First hole band in a continuum model of twisted bilayer WS₂ at 4.5°, with a 5 meV bias

Take a moiré period of 4.0 nm and a mass of 0.4 mₑ, rounded so that a wave p = (h, j), in reciprocal vectors 60° apart, costs 313|p|² = 313(h² + hj + j²) meV. Summing over g = (1, 0), (−1, 1), (0, −1), and with illustrative couplings, one valley's holes see −16 Σ cos(g·r + 108°) + 2.5 in layer 1 and −16 Σ cos(g·r − 108°) − 2.5 in layer 2. Tunnelling out of layer 2 multiplies by −6 Σ exp(iq·r), over q = (−1/3, −1/3), (2/3, −1/3), (−1/3, 2/3). Bloch vector k has p = k + G + K in layer 1 and k + G − K in layer 2, with K = (1/3, 1/3). G is any reciprocal vector. With bands E₁(k) ≤ E₂(k) ≤ …, bound the first one's width W and the gap Δ = min E₂ − max E₁, and test whether the band is topological.

Bounds not marked as approximate are rounded outwards (lower ones down, upper ones up), scaled squared distances up and margins down. Percentages and bounds on W and Δ come from the printed numbers.

The potential is at least −49.5 and the tunnelling at most 18 in norm, so H ≥ 313|p|² − 67.5. Using that on the waves beyond a cutoff, in the Schur complement, gives a lower matrix to set against Ritz's. At Γ and ±K, combine each wave with its turns by 120°, which takes (1, 0) to (−1, 1), and by 240°, weighted by 1, ωᵐ and ω²ᵐ, with ω = exp(2πi/3). H conserves this rotation index m, and the waves with |p|² ≤ 1/3 give these small matrices:

k | m | layer: diagonal entry | size of coupling | lowest level ≤ | with more waves
Γ | 0 | 1: 313/3 + 2.5 − 16 cos 108° ≈ 111.78; 2: 313/3 − 2.5 − 16 cos 108° ≈ 106.78 | 12 | 97.1 | [96.8, 96.9]
Γ | 1 | 1: 313/3 + 2.5 − 16 cos 228° ≈ 117.54; 2: 313/3 − 2.5 − 16 cos 228° ≈ 112.54 | 6 | 108.6 | [107.4, 107.5]
Γ | 2 | 1: 313/3 + 2.5 − 16 cos 348° ≈ 91.18; 2: 313/3 − 2.5 − 16 cos 348° ≈ 86.18 | 6 | 82.2 | [81.6, 81.7]
K | 0 | 1: 313/3 + 2.5 − 16 cos 108° ≈ 111.78; 2: −2.5 | 6√3 | −3.4 | [−4.7, −4.6]
K | 1 | 1: 313/3 + 2.5 − 16 cos 348° ≈ 91.18 | – | 91.2 | [89.9, 90.0]
K | 2 | 1: 313/3 + 2.5 − 16 cos 228° ≈ 117.54 | – | 117.6 | [116.5, 116.6]
−K | 0 | 1: 2.5; 2: 313/3 − 2.5 − 16 cos 108° ≈ 106.78 | 6√3 | 1.5 | [0.2, 0.3]
−K | 1 | 2: 313/3 − 2.5 − 16 cos 348° ≈ 86.18 | – | 86.2 | [84.9, 85.0]
−K | 2 | 2: 313/3 − 2.5 − 16 cos 228° ≈ 112.54 | – | 112.6 | [111.5, 111.6]

In the whole zone |k| ≤ 1/√3, and one lower matrix serves for all levels below 95 if the omitted waves lie higher:

waves | omitted waves at least | upper − lower for E₁ and E₂ at the corners
24 | 313(√(13/3) − 1/√3)² − 67.5 ≈ 641 | up to about 0.084

The rotations and a mirror with complex conjugation leave 1/6 of the zone, a triangle with corners Γ = (0, 0), K′ = (2/3, −1/3) and K = (1/3, 1/3) (K′ is equivalent to −K). Cut it into cells, and let μ ≤ E₁ be the lower matrix's least eigenvalue. For any point c, μ − 313|k − c|² is concave in k, so its least value at the corners bounds the whole cell. With rounded entries, four triangles give E₁ ≥ −12.3:

corners | μ there | c | 313 × squared distance to c | least difference
Γ, (1/3, −1/6), (1/6, 1/6) | 81.6, 25.5, 20.7 | (0.23, 0.03) | 19.0, 9.1, 4.4 | 16.3
(1/6, 1/6), (1/3, −1/6), K | 20.7, 25.5, −4.7 | (0.33, 0.18) | 9.1, 37.3, 7.6 | −12.3
(1/3, −1/6), (1/2, 0), K | 25.5, 18.0, −4.7 | (0.33, 0.18) | 37.3, 9.7, 7.6 | −12.3
(1/3, −1/6), K′, (1/2, 0) | 25.5, 0.2, 18.0 | (0.64, −0.28) | 22.6, 0.7, 18.5 | −0.5

From above, freeze each cell's lowest state at its centre. Its energy is convex in k, so the corners prove E₁ ≤ 92.8:

corners | frozen state's energy there
Γ, (1/6, −1/12), (1/6, 1/6) | 92.8, 72.3, 26.0
(1/6, −1/12), (1/3, −1/6), (1/6, 1/6) | 59.9, 37.3, 53.4
(1/6, 1/6), (1/3, −1/6), K | 21.0, 71.0, −3.4
(1/3, −1/6), K′, K | 28.9, 9.9, 86.9

E₂ is bounded from below like E₁, after adding to the lower matrix a large multiple of the projector on the centre's lowest state, which has rank one. Conversely, E₁ ≤ −4.671 at K, E₁ ≥ 81.644 at Γ and E₂ ≤ 29.623 at (1/2, −1/64), found by the bisection below, so Δ ≤ −52.021 and W ≥ 86.315. The slack is the distance to that, as a share of it. Now bisect the worst cell repeatedly, each half keeping its parent's bound if that is better. Here the corner values and distances aren't rounded.

triangles, at most | min E₁ ≥ | max E₁ ≤ | min E₂ ≥ | W ≤ | slack | time
4 | −12.1 | 92.8 | 22.8 | 104.9 | 22% | 74 ms
16 | −4.672 | 81.666 | 27.766 | 86.338 | 0.027% | 0.3 s
64 | −4.672 | 81.666 | 29.562 | 86.338 | 0.027% | 0.7 s

So 86.315 ≤ W ≤ 86.338 and −52.104 ≤ Δ ≤ −52.021 meV. The bands overlap in energy, so these bounds don't show that band 1 is separate, or decide its Chern number.

As the bias (half of which is added to layer 1, and half taken from the last layer) varies from its 5 meV, these are the lowest state's m and the least margin by which it lies below the next:

bias | Γ | K | −K
0 | 2, by 10 | 0, by 89 | 0, by 89
5 | 2, by 11 | 0, by 94 | 0, by 84
15 | 2, by 16 | 0, by 104 | 0, by 74
40 | 2, by 18 | 0, by 129 | 0, by 50
80 | 2, by 19 | 0, by 169 | 0, by 11